Bounds on an excitation energy: 5 electrons in 5 orbitals of HC≡C···H···CH=CH₂ with H1 1.17 Å from C2 and 1.48 Å from C5

The reacting complex HC≡C···H···CH=CH₂, with H1 1.17 Å from C2 and 1.48 Å from C5, in a straight line. Bond lengths in Å: C5–C6 1.32. We keep 5 electrons in 5 localized ROHF/6-31G orbitals of the doublet, and freeze the other 24. Filled in the mean field: 1 = σ(H1–C2), 2 = π(C5–C6). Half filled: 3 = sp(C2) − sp(C5). Empty: 4 = π*(C5–C6), 5 = σ*(H1–C2).
H = Σ h_pq E_pq + ½ Σ (pq|rs) (E_pq E_rs − δ_qr E_ps), where E_pq = a†_p↑ a_q↑ + a†_p↓ a_q↓. It is defined by these rounded integrals, in millihartree, with h_pq = h_qp and (pq|rs) = (qp|rs) = (rs|pq). Any others are small, and are set to zero.
h11 = −2169, h22 = −1687, h33 = −1872, h44 = −1423, h55 = −1248, h13 = 105, h15 = −123, h24 = −186, h35 = −14
(11|11) = 638, (11|22) = 232, (11|33) = 379, (11|44) = 237, (11|55) = 627, (22|22) = 450, (22|33) = 381, (22|44) = 465, (22|55) = 271, (33|33) = 530, (33|44) = 404, (33|55) = 434, (44|44) = 502, (44|55) = 282, (55|55) = 681
(12|12) = 2, (13|13) = 66, (14|14) = 2, (15|15) = 141, (23|23) = 18, (24|24) = 141, (25|25) = 4, (34|34) = 24, (35|35) = 76, (45|45) = 6
(11|13) = 68, (11|15) = 33, (11|24) = 47, (11|35) = −84, (22|13) = −55, (22|15) = 18, (22|24) = 2, (22|35) = 70, (33|13) = −67, (33|15) = 25, (33|24) = 101, (33|35) = 74, (44|13) = −61, (44|15) = 18, (44|24) = −1, (44|35) = 79, (55|13) = 28, (55|15) = 80, (55|24) = 66, (55|35) = −59
(12|14) = 2, (12|23) = −5, (12|25) = −2, (12|34) = −5, (12|45) = −2, (13|15) = −49, (13|24) = −22, (13|35) = −56, (14|23) = −5, (14|25) = −2, (14|34) = −6, (14|45) = −2, (15|24) = 6, (15|35) = 17, (23|25) = 7, (23|34) = 19, (23|45) = 8, (24|35) = 30, (25|34) = 8, (25|45) = 4, (34|45) = 10

How far is the third doublet level of one symmetry above the first, and what is that state made of? Answer with proved bounds. The answer is for this Hamiltonian, not the real molecule. The exact low levels and their states were computed first, by diagonalization. No proof relies on them, but they were used to pose the problem, and help to choose the symmetry, where to start, which bounds to try or keep and when to stop. A ket such as |2udu0⟩ is the normalized, spin-adapted configuration with those occupations n1, n2, …, where u and d are single electrons that raise and lower the running spin by ½ (Condon–Shortley phases, creators in orbital order). Numbers are shown rounded, so 0.00 need not be exactly zero, and bounds are rounded outwards. Any number whose inputs aren't all shown comes from unrounded values, and a list of the lowest or largest may stop within a tie.

Setting up
Every term of H conserves the parity of n2 + n4. E₁ ≤ E₂ ≤ … are the levels of H on the 39 doublet configurations of 5 electrons with n2 + n4 even.
Measure energies from ⟨22u00|H|22u00⟩ = 2h11 + 2h22 + h33 + (11|11) + (22|22) + 4(11|22) + 2(11|33) + 2(22|33) − 2(12|12) − (13|13) − (23|23) = −2·2169 − 2·1687 − 1872 + 638 + 450 + 4·232 + 2·379 + 2·381 − 2·2 − 66 − 18 = −6136. The mean field of |22u00⟩, F_pq = h_pq + Σ_r n_r [(pq|rr) − ½(pr|rq)], has F11 = −723, F22 = −403, F33 = −171, F44 = 230, F55 = 799, F13 = 34.5 and F35 = 37, with the rest at most 1 in size.
The lowest diagonal energies:
  |22u00⟩ at 0
  ⟨2udu0|H|2udu0⟩ = F44 − F22 − (22|44) + 1.5(23|23) + ½(24|24) = 230 + 403 − 465 + 1.5·18 + ½·141 = 265.5 (π → π*)
  ⟨2uud0|H|2uud0⟩ = F44 − F22 − (22|44) − ½(23|23) + 1.5(24|24) + (34|34) = 230 + 403 − 465 − ½·18 + 1.5·141 + 24 = 394.5
  |u2200⟩ at 471

A lower bound on E₅
A short sum of squares and the bootstrap with a penalty were tried first, without success. Bounds on E₄, E₅, E₆ and E₇ were sought with six model spaces from a greedy search, and the one below was picked for a wide gap, favouring fewer states to follow. Another on E₅ reached β = 493 (computed), but the simpler proof is kept. Gershgorin's theorem, with positive weights w, comes from a square (w_g c_f ± w_f c_g)² in the amplitudes of each two coupled configurations. Outside a chosen model space, it puts H above the diagonal matrix G_f = H_ff − R_f/w_f, with R_f = Σ |H_fg| w_g over the others outside. If the model space has m configurations, then by min-max level m + 1 is at least the lowest row G_f.
Take |22u00⟩, |2udu0⟩, |u2200⟩ and |2uud0⟩ as the model space. Equal weights give:
  |20u20⟩: 640 − (141 to |00u22⟩ + 60.1 to |u0d2u⟩ + 49 to |0022u⟩ + 210.4 to 17 others) = 179.5
  |ud2u0⟩: 727.5 − (179 to |uduud⟩ + 120.4 to |uu2d0⟩ + 89 to |ududu⟩ + 431 to 20 others) = −92
  |uu2d0⟩: 866.5 − (133 to |uuddu⟩ + 133 to |uuudd⟩ + 120.4 to |ud2u0⟩ + 589 to 21 others) = −109
The other 32 rows are at least 267. So E₅ ≥ −109. No weights can lift every row above a configuration's second-order energy, the lowest root of t = H_ff − Σ H_fg²/(H_gg − t), since each neighbour g needs w_g ≥ |H_fg| w_f/(H_gg − t). The lowest root, for |ud2u0⟩, is t = 727.5 − 120²/(866.5 − t) − 179²/(1282 − t) − 89²/(1248 − t) − … = 593. The true limit for weights is 446 (computed), the lowest level outside the model space if every coupling is made negative. To reach a target t, start at w = 1 and keep raising each weight to the first whole number above R_f/(H_ff − t).
Take the target t = 440, which bisection finds to be the highest multiple of 5 that weights of up to 200 reach. Nine rows fall short, the worst needing 461/200 = 2.3 for |20u20⟩, 819/287.5 = 2.8 for |ud2u0⟩ and 975/426.5 = 2.3 for |uu2d0⟩. The weights settle at 127 for |ud2u0⟩; 96 for |uu2d0⟩; 55 for |uduud⟩; 52 for |20u20⟩; 47 for |ududu⟩; 41 for |uuddu⟩; 39 for |uudud⟩; 2 to 37 for 28 more. For example:
  |ud2u0⟩: 727.5 − (120·96 to |uu2d0⟩ + 179·55 to |uduud⟩ + 15030 to 21 others)/127 = 441
  |uu2d0⟩: 866.5 − (120.4·127 to |ud2u0⟩ + 133·41 to |uuddu⟩ + 20077 to 22 others)/96 = 441
So E₅ ≥ 440.

Trial states for E₁, E₂ and E₃
The eigenvalues θ₁ ≤ θ₂ ≤ … of H in a trial space of selected configurations (Ritz values) bound the levels from above. Their unit vectors φ_k, with the largest coefficient positive, have residuals r_k = (H − θ_k)φ_k outside that space. Select |22u00⟩, |2udu0⟩, |u2200⟩ and |2uud0⟩, and follow four states. Their matrix's lower triangle:
  |22u00⟩: 0
  |2udu0⟩: 20.5, 265.5
  |u2200⟩: −1, −19, 471
  |2uud0⟩: −11, 101.3, −20.8, 394.5
Then θ = (−2.55, 212.3, 431.3, 490.0) and |r|² = (50200, 28000, 37500, 70300). Here φ₁ = 0.99|22u00⟩ − 0.10|2udu0⟩ + 0.05|2uud0⟩ + …; φ₂ = 0.87|2udu0⟩ − 0.48|2uud0⟩ + 0.11|22u00⟩ + 0.03|u2200⟩; φ₃ = 0.73|2uud0⟩ + 0.57|u2200⟩ + 0.38|2udu0⟩ + …; φ₄ = 0.82|u2200⟩ − 0.49|2uud0⟩ − 0.29|2udu0⟩ + …. Lehmann's bound is Temple's for m states at once. If level m + 1 is at least β > θ_m, then levels 1 to m are at least the eigenvalues, in order, of the matrix L_kl = θ_k δ_kl − r_k·r_l/√((β − θ_k)(β − θ_l)). With β = 440, which isn't above θ₄, there's no bound yet.
Large residuals:
  |2200u⟩: H_ff = 839, r₁ = −0.94, r₂ = 10, r₃ = 1.1, r₄ = 0.82·56 + 0.49·37 + 0.29·9.9 = 67
  |20u20⟩: H_ff = 640, r₁ = 0.994·141 + 0.096·18 + 0.052·16 = 143, r₂ = −7.6, r₃ = 4.6, r₄ = −3.0
  |u2u0d⟩: H_ff = 1149.5, r₁ = 33, r₂ = 6.4, r₃ = 86, r₄ = 0.824·133 − 0.49·11 − 0.29·5.2 − 0.0029·33 = 103
  |u2d0u⟩: H_ff = 1064.5, r₁ = −60, r₂ = −8.5, r₃ = −77, r₄ = −0.82·146 − 0.49·5.2 − 0.29·5 + 0.0029·60 = −124
  |u2002⟩: H_ff = 1879, r₁ = −17, r₂ = 0.17, r₃ = 43, r₄ = 0.824·76 + 0.0029·17 = 63
  |u0220⟩: H_ff = 1141, r₁ = −0.52, r₂ = 9.2, r₃ = 57, r₄ = 0.824·141 + 0.49·27 + 0.29·8.5 = 132
  |02u02⟩: H_ff = 2137, r₁ = 0.994·141 − 0.00053·17 = 140, r₂ = 15, r₃ = −9.9, r₄ = −14
  |0uud2⟩: H_ff = 2541.5, r₁ = 7.3, r₂ = −67, r₃ = 0.73·141 = 103, r₄ = −69
  |0udu2⟩: H_ff = 2412.5, r₁ = −13, r₂ = 0.87·141 = 123, r₃ = 54, r₄ = −41
Add all but |20u20⟩ and |02u02⟩, the best seven of these for the windows on E₁, E₂ and E₃. Then θ = (−7.7, 202.6, 364.2, 437.8) and |r|² = (45400, 9340, 10300, 9660). With β = 440, L11 = −7.698 − 45400/448 = −109, L22 = 202.6 − 9340/237 = 163.2, L33 = 364.2 − 10300/75.8 = 228, L44 = 437.767 − 9662/2.233 = −3889, L13 = 1880/√(448·75.8) = 10, L14 = −2470/√(448·2.233) = −78 and L34 = 2060/√(75.8·2.233) = 160. The other entries are no larger than the last three. Its eigenvalues give E₁ ≥ −3900, E₂ ≥ −108, E₃ ≥ 163 and E₄ ≥ 234. From here, aim for a window of at most 1 on E₃ − E₁.
Large residuals:
  |uuudd⟩: H_ff = 1486, r₁ = 13, r₂ = −17, r₃ = −7.5, r₄ = 32
  |uuddu⟩: H_ff = 1423, r₁ = 5.7, r₂ = 9.4, r₃ = 0.74, r₄ = −49
  |uduud⟩: H_ff = 1282, r₁ = 3.0, r₂ = −51, r₃ = 19, r₄ = −21
  |ududu⟩: H_ff = 1248, r₁ = 2.0, r₂ = −18, r₃ = −14, r₄ = −24
  |uu0d2⟩: H_ff = 2254.5, r₁ = −1.6, r₂ = −9.3, r₃ = −5.6, r₄ = 17
  |u0u2d⟩: H_ff = 1799.5, r₁ = −5.6, r₂ = −2.5, r₃ = −46, r₄ = 24
  |u0d2u⟩: H_ff = 1714.5, r₁ = 9.5, r₂ = 3.1, r₃ = 58, r₄ = −15
  |02u02⟩: H_ff = 2137, r₁ = 144, r₂ = 13, r₃ = −11, r₄ = 11
  |0u2ud⟩: H_ff = 1766, r₁ = 6.4, r₂ = −56, r₃ = 6.9, r₄ = −0.27
  |0u2du⟩: H_ff = 2038, r₁ = −2.1, r₂ = −1.8, r₃ = −13, r₄ = −55
This step's goal is to bring the window on E₁ below 0.46. Steps of up to six configurations were tried, but the best of each size falls short of that. Add all but |ududu⟩, |uu0d2⟩, |u0d2u⟩ and |0u2ud⟩, the best six of these for the windows on E₁ and E₃. Then θ = (−17.5, 199.5, 362.1, 431.7) and |r|² = (25200, 6360, 7800, 1930). With β = 440, L11 = −17.55 − 25200/458 = −73, L22 = 199.51 − 6360/240.5 = 173, L33 = 362.1 − 7800/77.9 = 262, L44 = 431.75 − 1930/8.25 = 198, L14 = −1230/√(458·8.25) = −20, L23 = −1240/√(240.5·77.9) = −9.1 and L34 = 818/√(77.9·8.25) = 32. The other entries are no larger than the last three. Its eigenvalues give E₁ ≥ −75, E₂ ≥ 166, E₃ ≥ 192 and E₄ ≥ 275. Choosing by |r₄| gives θ = (−7.9, 199.4, 361.9, 431.5), |r|² = (45100, 6450, 7800, 1700), E₁ ≥ −114, E₃ ≥ 211.
The largest |r| are 142 on |20u20⟩, 61 on |u0d2u⟩ and 53 on |0u2ud⟩. Totals above each cut:
  above 30: seven configurations, gain 32, 3.7, 4.8, 1.1, share 96%, 77%, 75%, 50%
  above 20: nine configurations, gain 33, 4.6, 6.5, 1.1, share 98%, 88%, 87%, 51%
  above 10: 16 configurations, gain 33, 5.4, 7.6, 1.9, share 99.5%, 99.98%, 99.3%, 97%
  above 2: 22 configurations, gain 33, 5.4, 7.6, 1.9, share 100%, 100%, 100%, 100%
Here the gains are second-order estimates, and the shares are parts of |r|², for each state in turn. This step's goal is to bring the window on E₃ below 0.46. Of the cuts on |r| that were tried (100, 50, 30, 20, 10 and 5), take the highest that meets the goal. Add all above 5, and then any whose new residuals are above it, which takes the trial space from 17 to 37 configurations. Then θ = (−50.6493, 193.3779, 353.7170, 429.8165) and |r|² = (0.283, 0.0657, 19.8, 0.0936). With β = 440, L11 = −50.6493 − 0.283/491 = −50.6499, L22 = 193.37791 − 0.0657/247 = 193.37764, L33 = 353.71705 − 19.825/86.3 = 353.4873, L44 = 429.8165 − 0.0936/10.2 = 429.8073, L13 = −1.015/√(491·86.3) = −0.0049, L23 = −1.06/√(247·86.3) = −0.0073 and L34 = −0.477/√(86.3·10.2) = −0.016. The other entries are no larger than the last three. Its eigenvalues give E₁ ≥ −50.6500, E₂ ≥ 193.3776, E₃ ≥ 353.487 and E₄ ≥ 429.8073.

Result
E₃ lies in [353.487, 353.7171] and E₁ lies in [−50.65, −50.6493]. So the excitation energy, E₃ − E₁, is between 353.487 + 50.6493 = 404.1363 and 353.7171 + 50.65 = 404.3671, or in [10.9971, 11.0034] eV. Diagonalization gives E₃ − E₁ = 404.356 (computed).

The state of E₃
Here φ₁ = 0.97|22u00⟩ − 0.20|20u20⟩ − 0.09|2udu0⟩ − 0.07|02u02⟩ + …; φ₂ = 0.86|2udu0⟩ − 0.47|2uud0⟩ + 0.11|22u00⟩ + 0.06|uduud⟩ + …; φ₃ = 0.89|u2200⟩ + 0.24|u2d0u⟩ + 0.18|2uud0⟩ − 0.18|2200u⟩ + …; φ₄ = 0.85|2uud0⟩ + 0.48|2udu0⟩ − 0.13|u2200⟩ + 0.12|2200u⟩ + …. As E₂ ≤ 193.378 and E₄ ≥ 429, every other level is at least 75.2 from θ₃. The part of φ₃ on those levels is then at most |r| over that distance, so φ₃ is within arcsin(4.45/75.28) = 0.06 radians of the true state. Angles obey the triangle inequality, so in the true state these configurations have the weights:
  |u2200⟩: cos²(arccos 0.895 ± 0.06), in [0.75, 0.85]
  |u2d0u⟩: cos²(arccos 0.237 ± 0.06), in [0.03, 0.09]
  |2uud0⟩: cos²(arccos 0.184 ± 0.06), in [0.01, 0.06]

A second case: 6 electrons in a singlet, with the same Hamiltonian

How far is the second singlet level of one symmetry above the first, and what is that state made of? Answer with proved bounds. Again the exact levels and states were used to pose the problem, and help to choose the symmetry, where to start, which bounds to try or keep and when to stop.

Setting up
Every term of H conserves the parity of n2 + n4. E₁ ≤ E₂ ≤ … are the levels of H on the 28 singlet configurations of 6 electrons with n2 + n4 even.
Measure energies from ⟨22200|H|22200⟩ = 2h11 + 2h22 + 2h33 + (11|11) + (22|22) + (33|33) + 4(11|22) + 4(11|33) + 4(22|33) − 2(12|12) − 2(13|13) − 2(23|23) = −2·2169 − 2·1687 − 2·1872 + 638 + 450 + 530 + 4·232 + 4·379 + 4·381 − 2·2 − 2·66 − 2·18 = −6042. The mean field of |22200⟩ has F11 = −377, F22 = −31, F33 = 94, F44 = 622, F55 = 1195, F15 = 54, F24 = 91 and F35 = 74, with the rest at most 1 in size.
The lowest diagonal energies:
  |22200⟩ at 0
  ⟨2u2d0|H|2u2d0⟩ = F44 − F22 − (22|44) + 2(24|24) = 622 + 31 − 465 + 2·141 = 470 (π → π*)
  ⟨22020|H|22020⟩ = 2F44 − 2F33 + (33|33) + (44|44) − 4(33|44) + 2(34|34) = 2·622 − 2·94 + 530 + 502 − 4·404 + 2·24 = 520

A lower bound on E₃
Onsager's argument, a short sum of squares and the bootstrap with a penalty were tried first, without success. Bounds on E₃, E₄, E₅ and E₆ were sought with four model spaces from a greedy search, and the one below was picked for a wide gap, favouring fewer states to follow.
Take |22200⟩ and |2u2d0⟩ as the model space. Equal weights give:
  |22020⟩: 520 − (141 to |02022⟩ + 69.3 to |02u2d⟩ + 67.88 to |u2d20⟩ + 165.35 to 10 others) = 76.5
  |20220⟩: 680 − (141 to |00222⟩ + 126 to |20u2d⟩ + 76.4 to |u022d⟩ + 219.5 to 10 others) = 117
  |22u0d⟩: 819 − (165 to |u2d02⟩ + 141 to |20u2d⟩ + 87 to |2uudd⟩ + 325 to 14 others) = 101
The other 23 rows are at least 276. So E₃ ≥ 76. The lowest root, for |22020⟩, is t = 520 − 141²/(2729 − t) − 68²/(1218 − t) − 69²/(2366 − t) − … = 496. The true limit for weights is 477 (computed).
Take the target t = 470, which bisection finds to be the highest multiple of 10 that weights of up to 99 reach. Six rows fall short, the worst needing 444/50 = 8.9 for |22020⟩, 563/210 = 2.7 for |20220⟩ and 718/349 = 2.1 for |22u0d⟩. The weights settle at 80 for |22020⟩; 22 for |20220⟩; 16 for |22u0d⟩; 13 for |u2d20⟩; 11 for |2uudd⟩; 10 for |2udud⟩; 9 for |20u2d⟩; 2 to 8 for 18 more; 1 elsewhere. For example:
  |22020⟩: 520 − (141·7 to |02022⟩ + 68·13 to |u2d20⟩ + 2109 to 11 others)/80 = 470
  |20220⟩: 680 − (18·80 to |22020⟩ + 126·9 to |20u2d⟩ + 1956 to 11 others)/22 = 474
So E₃ ≥ 470.

Trial states for E₁ and E₂
Select |22200⟩ and |2u2d0⟩, and follow two states. Their matrix's lower triangle:
  |22200⟩: 0
  |2u2d0⟩: 128.7, 470
Then θ = (−32.9, 502.93) and |r|² = (52100, 82100). Here φ₁ = 0.97|22200⟩ − 0.25|2u2d0⟩; φ₂ = 0.97|2u2d0⟩ + 0.25|22200⟩. With β = 470, which isn't above θ₂, there's no bound yet.
Large residuals:
  |22u0d⟩: H_ff = 819, r₁ = 0.969·104.7 − 0.25·52 = 88.5, r₂ = 76
  |2uudd⟩: H_ff = 1186.5, r₁ = −13, r₂ = −0.969·98 − 0.25·38 = −104
  |2udud⟩: H_ff = 989.5, r₁ = −22, r₂ = −0.969·60.8 − 0.25·38 = −68
  |2u0d2⟩: H_ff = 2279, r₁ = −19, r₂ = 0.969·76 = 74
  |20220⟩: H_ff = 680, r₁ = 106, r₂ = 0.9688·124.45 + 0.248·141 = 155.5
  |uu2dd⟩: H_ff = 1563, r₁ = −3.0, r₂ = 0.969·66 + 0.25·14 = 67.5
  |02202⟩: H_ff = 2237, r₁ = 0.969·141 = 137, r₂ = 35
  |0u2d2⟩: H_ff = 2717, r₁ = −35, r₂ = 0.969·141 = 137
Add all but |2udud⟩ and |02202⟩, the best six of these for the windows on E₁ and E₂. Then θ = (−59.1, 396.7) and |r|² = (32500, 11200). With β = 470, L11 = −59.1 − 32500/529 = −121, L22 = 396.72 − 11240/73.3 = 243 and L12 = −4550/√(529·73.3) = −23. Its eigenvalues give E₁ ≥ −123 and E₂ ≥ 244. Choosing by |r₂| gives θ = (−59.5, 396.1), |r|² = (32200, 12300), E₁ ≥ −122, E₂ ≥ 231. From here, aim for a window of at most 10 on E₂ − E₁.
Large residuals:
  |22020⟩: H_ff = 520, r₁ = 24, r₂ = −30
  |22002⟩: H_ff = 1829, r₁ = 82, r₂ = 11
  |2udud⟩: H_ff = 989.5, r₁ = −20, r₂ = −35
  |20u2d⟩: H_ff = 1479, r₁ = −43, r₂ = −31
  |20022⟩: H_ff = 2469, r₁ = −11, r₂ = −37
  |u022d⟩: H_ff = 1917, r₁ = −14, r₂ = −28
  |02202⟩: H_ff = 2237, r₁ = 130, r₂ = −3.1
  |00222⟩: H_ff = 2937, r₁ = −20, r₂ = −69
This step's goal is to bring the window on E₂ below 4.6. Steps of up to six configurations were tried, but the best of each size falls short of that. Add all but |22020⟩ and |u022d⟩, the best six of these for the windows on E₁ and E₂. Then θ = (−71.8, 390.8) and |r|² = (4520, 2460). With β = 470, L11 = −71.79 − 4520/542 = −80.1, L22 = 390.8 − 2460/79.2 = 359.7 and L12 = 324/√(542·79.2) = 1.6. Its eigenvalues give E₁ ≥ −80.2 and E₂ ≥ 359.7. Choosing by |r₂| gives θ = (−62.1, 384.3), |r|² = (29200, 3280), E₁ ≥ −117.1, E₂ ≥ 346.0.
The largest |r| are 59 on |u220d⟩, 29 on |22020⟩ and 23 on |u022d⟩. Totals above each cut:
  above 50: one configuration, gain 2.7, 0.11, share 77%, 4%
  above 20: four configurations, gain 3.8, 7.1, share 95%, 79%
  above 10: seven configurations, gain 3.8, 7.5, share 97%, 97%
  above 3: 10 configurations, gain 3.9, 7.5, share 99.9%, 99.4%
This step's goal is to bring the window on E₂ below 4.6. Of the cuts on |r| that were tried (50, 30, 20 and 10), take the highest that meets the goal. Add all above 20, and then any whose new residuals are above it, which takes the trial space from 14 to 21 configurations. Then θ = (−75.780, 381.856) and |r|² = (207, 398). With β = 470, L11 = −75.780 − 207.3/546 = −76.160, L22 = 381.856 − 398/88.1 = 377.3 and L12 = 188/√(546·88.1) = 0.86. Its eigenvalues give E₁ ≥ −76.162 and E₂ ≥ 377.3.

Result
E₂ lies in [377.3, 381.856] and E₁ lies in [−76.162, −75.78]. So the excitation energy, E₂ − E₁, is between 377.3 + 75.78 = 453.08 and 381.856 + 76.162 = 458.018, or in [12.32, 12.47] eV. Diagonalization gives E₂ − E₁ = 457.4 (computed).

The state of E₂
Here φ₁ = 0.96|22200⟩ − 0.19|2u2d0⟩ − 0.15|20220⟩ − 0.10|22u0d⟩ + …; φ₂ = 0.84|2u2d0⟩ − 0.43|20220⟩ + 0.25|22020⟩ − 0.13|22u0d⟩ + …. As E₁ ≤ −75.78 and E₃ ≥ 470, every other level is at least 88.1 from θ₂. The part of φ₂ on those levels is then at most |r| over that distance, so φ₂ is within arcsin(19.9/88.1) = 0.23 radians of the true state. Angles obey the triangle inequality, so in the true state these configurations have the weights:
  |2u2d0⟩: cos²(arccos 0.844 ± 0.23), in [0.48, 0.90]
  |20220⟩: cos²(arccos 0.432 ± 0.23), in [0.04, 0.40]
  |22020⟩: cos²(arccos 0.248 ± 0.23), in [0.00, 0.22]